Temple and Lehmann bounds for the Hellmann pseudopotential in the s wave

In the continuum in three dimensions, H = −½∇² + V(r) in atomic units, with V(r) = −1/r + 2e^(−0.5r)/r. Bound the lowest level E with ℓ = 0, using N-term polynomials in r times r e^(−0.2r) or in r² times r e^(−0.0175r²) as reduced radial functions. Errors are relative to the binding energy.

Bounds are rounded outwards (lower ones down, upper ones up), and Temple's parameter ρ is rounded down. Errors and the gap come from the printed numbers.

Temple's bound, E ≥ ⟨H⟩ − σ²/(ρ − ⟨H⟩) with σ² = ⟨H²⟩ − ⟨H⟩², follows from (H − E)(H − ρ) ≥ 0. It needs a ρ above ⟨H⟩ and no higher than the rest of this sector's spectrum. Interval arithmetic shows V ≥ −0.0498 − 0.16616808 sech²(0.12r). That Pöschl–Teller potential, a constant plus ½[α²s(s − 1)/sinh²(αr) − α²b(b + 1) sech²(αr)] with α = 0.12, s = 1 and b = 4.33, adds ½[−α²(b − s − 2n)²] to that constant for n nodes. It therefore has its second level at −0.0498 + ½[−(0.12·1.33)²] ≈ −0.06254, so take ρ = −0.063. For reference, node counting gives −0.1167965 < E < −0.1167964. The tables give the N-term Ritz upper bound, that state's variance and Temple bound, and Lehmann's lower bound. Brackets give errors from the middle of the node count's interval.

For u = r e^(−0.2r), Hu/u = −0.8/r − 0.02 + 2e^(−0.5r)/r. ⟨1/r⟩ = 1/5 = 0.2 and ⟨e^(−0.5r)/r⟩ = 16/405 ≈ 0.0395062, so ⟨H⟩ ≈ −0.100988. The square is 0.64/r² + 0.032/r + 0.0004 − 3.2e^(−0.5r)/r² − 0.08e^(−0.5r)/r + 4e^(−r)/r², so ⟨H²⟩ ≈ 0.0512000 + 0.0064000 + 0.0004000 − 0.1137778 − 0.0031605 + 0.0914286 ≈ 0.0324903 and σ² ≈ 0.022292. Temple subtracts 0.022292/0.037988 ≈ 0.5868.
With u normalized and ru added, the matrices of 1, H and H² are S ≈ [[1, 7.5], [7.5, 75]], H ≈ [[−0.100988, −0.774417], [−0.774417, −6.41472]] and G ≈ [[0.0324903, 0.0715544], [0.0715544, 0.631159]]. From the unrounded entries, Ritz's equation is λ² + 0.126536λ + 0.00256460 ≈ 0. Lehmann's bound, the best Temple bound in the span, is the root below ρ of det(G − ρH − λ(H − ρS)), here λ² − 1.44729λ − 0.200762 ≈ 0.
N | Ritz | its σ² | its Temple bound | Lehmann
1 | −0.10098 (14%) | 0.02229 | −0.688 (489%) | −0.688 (489%)
2 | −0.1011 (13%) | 0.0182 | −0.579 (396%) | −0.128 (9.6%)
3 | −0.1090 (6.7%) | 0.00442 | −0.206 (76%) | −0.1205 (3.2%)
4 | −0.1143 (2.1%) | 0.000560 | −0.1253 (7.3%) | −0.1199 (2.7%)
6 | −0.11651 (0.25%) | 0.00144 | −0.144 (23%) | −0.1196 (2.4%)
8 | −0.11657 (0.19%) | 0.000992 | −0.136 (16%) | −0.1183 (1.3%)
At N = 8 (40 ms), the Ritz state's innermost 1% of probability carries 94% of σ², and its outermost 1% carries 1%. The node count's ρ = −0.0557 would take Lehmann's bound to −0.116889 (0.079%).

For u = r e^(−0.0175r²), Hu/u = −1/r + 0.0525 − 0.0006125r² + 2e^(−0.5r)/r. ⟨1/r⟩ = 0.1√14/√π ≈ 0.211100, ⟨r²⟩ = 300/7 ≈ 42.8571 and ⟨e^(−0.5r)/r⟩ ≈ 0.0358181, so ⟨H⟩ ≈ −0.113214. The square is 1/r² − 0.105/r + 0.00275625 + 0.001225r − 0.0000643125r² + 0.00000037515625r⁴ − 4e^(−0.5r)/r² + 0.21e^(−0.5r)/r − 0.00245r e^(−0.5r) + 4e^(−r)/r², so ⟨H²⟩ ≈ 0.070000 − 0.022166 + 0.002756 + 0.007389 − 0.002756 + 0.001148 − 0.098158 + 0.007522 − 0.000850 + 0.055630 ≈ 0.020515 and σ² ≈ 0.007698. Temple subtracts 0.007698/0.05021 ≈ 0.1533.
Adding r²u gives S ≈ [[1, 42.8571], [42.8571, 3061.22]], H ≈ [[−0.113214, −4.96286], [−4.96286, −268.697]] and G ≈ [[0.020515, 0.57512], [0.57512, 27.7742]]. From the unrounded entries, Ritz's equation is λ² + 0.155072λ + 0.00472886 ≈ 0. Lehmann's is λ² − 0.283294λ − 0.0581180 ≈ 0.
N | Ritz | its σ² | its Temple bound | Lehmann
1 | −0.1132 (3.1%) | 0.00770 | −0.267 (129%) | −0.267 (129%)
2 | −0.1133 (3.0%) | 0.00688 | −0.251 (115%) | −0.138 (18%)
3 | −0.1134 (2.9%) | 0.00657 | −0.244 (109%) | −0.138 (18%)
4 | −0.1140 (2.4%) | 0.00557 | −0.224 (92%) | −0.130 (11%)
6 | −0.1149 (1.6%) | 0.00427 | −0.198 (70%) | −0.128 (9.6%)
8 | −0.1155 (1.1%) | 0.00339 | −0.181 (55%) | −0.1266 (8.4%)
At N = 8 (1.4 s), the Ritz state's innermost 1% of probability carries 90% of σ², and its outermost 1% carries 1%.

With ρ = −0.063, the tables give at best −0.1183 ≤ E ≤ −0.11657, a gap of 1.5%.